O(8) quantum rotors on the sodalite net

Each site of the infinite sodalite net (the corners and edges of space-filling truncated octahedra) has a unit vector n with 8 components, whose squared angular momentum L² has levels l(l + 6). A site has 4 neighbours.
H = ½ Σ L_i² − 8 Σ_⟨ij⟩ n_i·n_j.
Bound the ground-state energy per site, e.

Bounds are rounded outwards (lower ones down, upper ones up). Gaps come from the printed bounds.

Write the coupling as −16n·γn, where the matrix γ has 1/4 on bonds. Then −1 ≤ γ ≤ 1, and dropping L² gives e ≥ −16. Next give each bond the share |γ_ij| of its ends' kinetic energy. Its ground state is rotation invariant, and there it is |γ_ij| times the pendulum L² − 32 cos θ, with cos θ = n_i·n_j, which is tridiagonal on the zonal harmonics C_l, since cos θ C_l = ((l + 6)C_(l+1) + l C_(l−1))/(2l + 6). Its off-diagonal entries are negative, so putting any positive numbers in place of the C_l bounds it by the least ratio of a row's value to its C_l. Successive ratios C_l/C_(l−1) = 0.372, 0.292, 0.234, 0.196, 0.223, 1, 1, … give at least −11.94. The shares add up to ½ per site, so e ≥ −5.970.

Completing a square gives L_i² ≥ div F_i − F_i² for any tangent field F_i. For a matrix B = b(γ), let F_i be the part of (Bn)_i tangent to the sphere, and s = n_i·(Bn)_i. Then L_i² ≥ 7(B_ii − s) + s² − (Bn)_i², and s² − 7s ≥ −49/4. What is left of H is a quadratic form in unit vectors, which its extreme eigenvalue bounds, so
e ≥ (7/2) tr b − 49/8 − ½ max(b² + 32γ),
with the trace taken per site and the maximum over −1 ≤ γ ≤ 1. Closed walks give tr γ² = 4/4² = 1/4, tr γ⁴ = 32/4⁴ and tr γ⁶ = 312/4⁶, while tr γ = tr γ³ = tr γ⁵ = 0.
b = 5.26 − 3.04γ has tr b = 5.26 and b² + 32γ = 27.6676 + 0.0192γ + 9.2416γ² ≤ 36.929, so e ≥ −6.180.
b = 5.74 − 3.15γ − 1.36γ² has tr b = 5.4 and b² + 32γ = 32.9476 − 4.162γ − 5.6903γ² + 8.568γ³ + 1.8496γ⁴ ≤ 33.513, so e ≥ −3.982.
b = 5.73 − 2.79γ − 1.25γ² − 0.78γ³ has tr b = 5.4175 and b² + 32γ = 32.8329 + 0.0266γ − 6.5409γ² − 1.9638γ³ + 5.9149γ⁴ + 1.95γ⁵ + 0.6084γ⁶ ≤ 32.833, so e ≥ −3.581.
The spherical model's b = √(32 − 32γ) has tr b ≥ 5.43345 by Gauss quadrature, so e ≥ −3.108, which is the spin-wave energy less 49/8, but for rounding and the error of that quadrature.

From above, independent rotors with |ψ|² = exp(κ cos θ) have ⟨cos θ⟩ = m(κ) = I₄(κ)/I₃(κ) and energy (7/8)κm − 16m². At κ = 7.2, m = 0.6072 and e ≤ −2.073. Let |ψ|² be the distribution of the directions of Gaussian vectors, each component with covariance R = (32 + 0.97 − 32γ)^(−1/2), plus 0.055 in every entry. Their correlation ρ ≥ 0.35079 across bonds gives ⟨n_i·n_j⟩ = (1225π/4096)ρ ₂F₁(½, ½; 5; ρ²) ≥ 0.33166. The kinetic energy is ⅛ of the Fisher information under rotations, which forgetting the lengths can't raise. So it is at most 7(R_ii (R⁻¹)_ii − 1) ≤ 2.9543, and e ≤ 2.9543 − 16 × 0.33166 ≤ −2.352.

The table collects the lower bounds, by the degree of b. Gaps to −2.352 are relative to the best trial state's |e|, 2.352.
method | e ≥ | gap | seconds
single bonds | −5.970 | 154% | –
degree 1 | −6.180 | 163% | 0.005
degree 2 | −3.982 | 69% | 0.006
degree 3 | −3.581 | 52% | 0.009
degree 5 | −3.259 | 39% | 0.01
degree 8 | −3.145 | 34% | 0.06
square root | −3.108 | 32% | 0.07
So −3.108 ≤ e ≤ −2.352. Second-order perturbation theory gives −(2 × 64)/56 ≈ −2.286, above a trial state. Spin waves give −16 + 7/2 × 5.434 ≈ 3.02, above a trial state.

With N components, the coupling scaled as N(N − 1), and the better lower bound's gap relative to the size of the upper bound:
N | factor | e ≥ (bonds) | e ≥ (square root) | e ≤ | state | gap
2 | 1/28 | −0.235 | −0.184 | −0.103 | product | 79%
3 | 3/28 | −0.675 | −0.436 | −0.270 | product | 61%
5 | 5/14 | −2.18 | −1.23 | −0.79 | product | 56%
9 | 9/7 | −7.64 | −3.93 | −3.06 | Gaussian | 28%
16 | 30/7 | −25.14 | −12.34 | −10.73 | Gaussian | 15%
32 | 124/7 | −103.10 | −49.10 | −45.77 | Gaussian | 7.3%